Is there a complete gap above band 1 of a rectangular lattice with plane group p2mm?

An atom in the infinite continuum has H = −∇² + V with

V = −0.6 cos x − 0.6 cos x cos y.

The coordinates are the phases bᵢ·r of the cell's reciprocal basis, so ∇² = ∂x² + 2∂y², with energies in units of ħ²b₁²/2m. Reciprocal vectors G = (h, j) have integer entries, and |G|² = h² + 2j². Bound Δ = min E₂(k) − max E₁(k), over the whole Brillouin zone of the primitive cell.

Bounds are rounded outwards (lower ones down, upper ones up), and squared distances are rounded up. Percentages and bounds on Δ come from the printed numbers, unless marked “before rounding” or “by slope”.

Term by term, V ≥ v = −(0.6×1 + 0.6×1) = −1.2.

Symmetry and time reversal leave 1/4 of the zone, a quadrilateral with corners Γ = (0, 0), X = (1/2, 0), Y = (0, 1/2) and S = (1/2, 1/2), where |k|² ≤ 3/4. Plane waves up to a cutoff give upper bounds. On the rest H(k) ≥ d(G) = (|G| − |k|max)² − 1.2. If every d exceeds 1.1, subtracting Σ V|G⟩⟨G|V/(d − 1.1) over them (Schur) gives a lower matrix, whose levels below 1.1 are lower bounds at every k. Where a coarse search puts the edges, the two matrices give:

G² up to | waves | least d | E₁ at S | E₂ at Y
4 | 11 | (√6 − 0.866)² − 1.2 ≈ 1.3 | [−0.129, 0.234] | [0.434, 0.453]
11 | 27 | (√12 − 0.866)² − 1.2 ≈ 5.6 | [0.2071, 0.2088] | [0.44674, 0.44698]
22 | 51 | (√24 − 0.866)² − 1.2 ≈ 15.1 | [0.207695, 0.207697] | [0.446847, 0.446848]

With 51 waves, the symmetry points and corners show that Δ ≤ 0.447 − 0.207 = 0.24:

k | levels for V = 0 | E₁ | E₂
Γ | 0, 1 (×2) | [−0.196, −0.195] | [0.960, 0.961]
X | 1/4 (×2) | [−0.131, −0.130] | [0.473, 0.474]
Y | 1/2 (×2) | [0.170, 0.171] | [0.446, 0.447]
S | 3/4 (×4) | [0.207, 0.208] | [0.578, 0.579]

In between, use that H(k) − |k|² is affine in k. Cut the domain into six cells and freeze the lowest state of each centre. Its energy is at least E₁ and convex in k, so the corners prove E₁ ≤ 0.317:

corners | top Ritz value there
Γ, Y, (1/4, 1/4) | −0.179, 0.280, −0.033
Γ, X, (1/4, 1/4) | −0.153, −0.052, −0.045
(1/4, 1/4), Y, (1/4, 1/2) | 0.003, 0.236, 0.246
(1/4, 1/4), (1/4, 1/2), S | 0.019, 0.242, 0.298
(1/4, 1/4), X, (1/2, 1/4) | −0.011, −0.113, −0.002
(1/4, 1/4), (1/2, 1/4), S | −0.005, 0.001, 0.317

For E₂, cut the domain afresh, and in each cell add to the lower matrix a large multiple of the projector on the centre's lowest state. That has rank one, so the least eigenvalue μ is still at most E₂. For any point c, μ − |k − c|² is concave in k, so its least value at the corners bounds the whole cell. With rounded entries this gives E₂ ≥ 0.363:

corners | μ there | c | squared distance to c | least difference
Γ, (0, 1/4), (1/4, 1/4) | 0.957, 0.891, 0.716 | (1/4, 1/4) | 0.188, 0.063, 0 | 0.716
Γ, X, (1/4, 1/4) | 0.923, 0.401, 0.730 | X | 0.250, 0, 0.188 | 0.401
(0, 1/4), Y, (1/4, 1/4) | 0.887, 0.363, 0.722 | Y | 0.125, 0, 0.188 | 0.363
(1/4, 1/4), Y, S | 0.724, 0.403, 0.521 | (0.13, 0.5) | 0.140, 0.017, 0.137 | 0.384
(1/4, 1/4), X, (1/2, 1/4) | 0.700, 0.462, 0.583 | X | 0.188, 0, 0.125 | 0.458
(1/4, 1/4), (1/2, 1/4), S | 0.691, 0.584, 0.481 | (0.5, 0.48) | 0.169, 0.106, 0.001 | 0.478

Conversely, E₁ ≥ 0.2076958 at S and E₂ ≤ 0.4468472 at Y, so Δ ≤ 0.2391514. The slack is the distance to that, as a share of its size. Now bisect the worst cell repeatedly, each half keeping its parent's bound if that is better. Here the corner values and distances aren't rounded. For comparison, the last column uses only that √(E + 1.2) has slope at most 1 in k, with at least as many cells.

cells | max E₁ ≤ | min E₂ ≥ | Δ ≥ | slack | time | Δ ≥, by slope
2 + 2 | 0.428 | 0.311 | −0.117 | 149% | 11 ms | −1.870
6 + 6 | 0.317 | 0.363 | 0.046 | 81% | 50 ms | −0.880
24 + 24 | 0.222 | 0.441 | 0.219 | 8.4% | 0.2 s | −0.258
100 + 100 | 0.2077032 | 0.4468469 | 0.2391437 | 0.0032% | 0.97 s | 0.098

So 0.2391437 ≤ Δ ≤ 0.2391514, and the gap is complete. Before rounding, the cutoff's uncertainty in the two levels behind the upper bound makes up 5.7% of this interval. Discarding the cells whose bounds rule them out puts the maximum within 0.013 of S and the minimum within 0.0026 of Y, up to symmetry, so the gap is indirect.

The same proof at other depths gives:

V scaled by | max E₁ | min E₂ | Δ
0.25 | [0.630, 0.631] | [0.320, 0.321] | [−0.311, −0.309]
0.5 | [0.499, 0.500] | [0.380, 0.381] | [−0.120, −0.118]
0.75 | [0.358, 0.359] | [0.431, 0.432] | [0.072, 0.074]
1 | [0.2076958, 0.2077032] | [0.4468469, 0.4468472] | [0.2391437, 0.2391514]

The gap opens between 0.5 and 0.75 times this depth.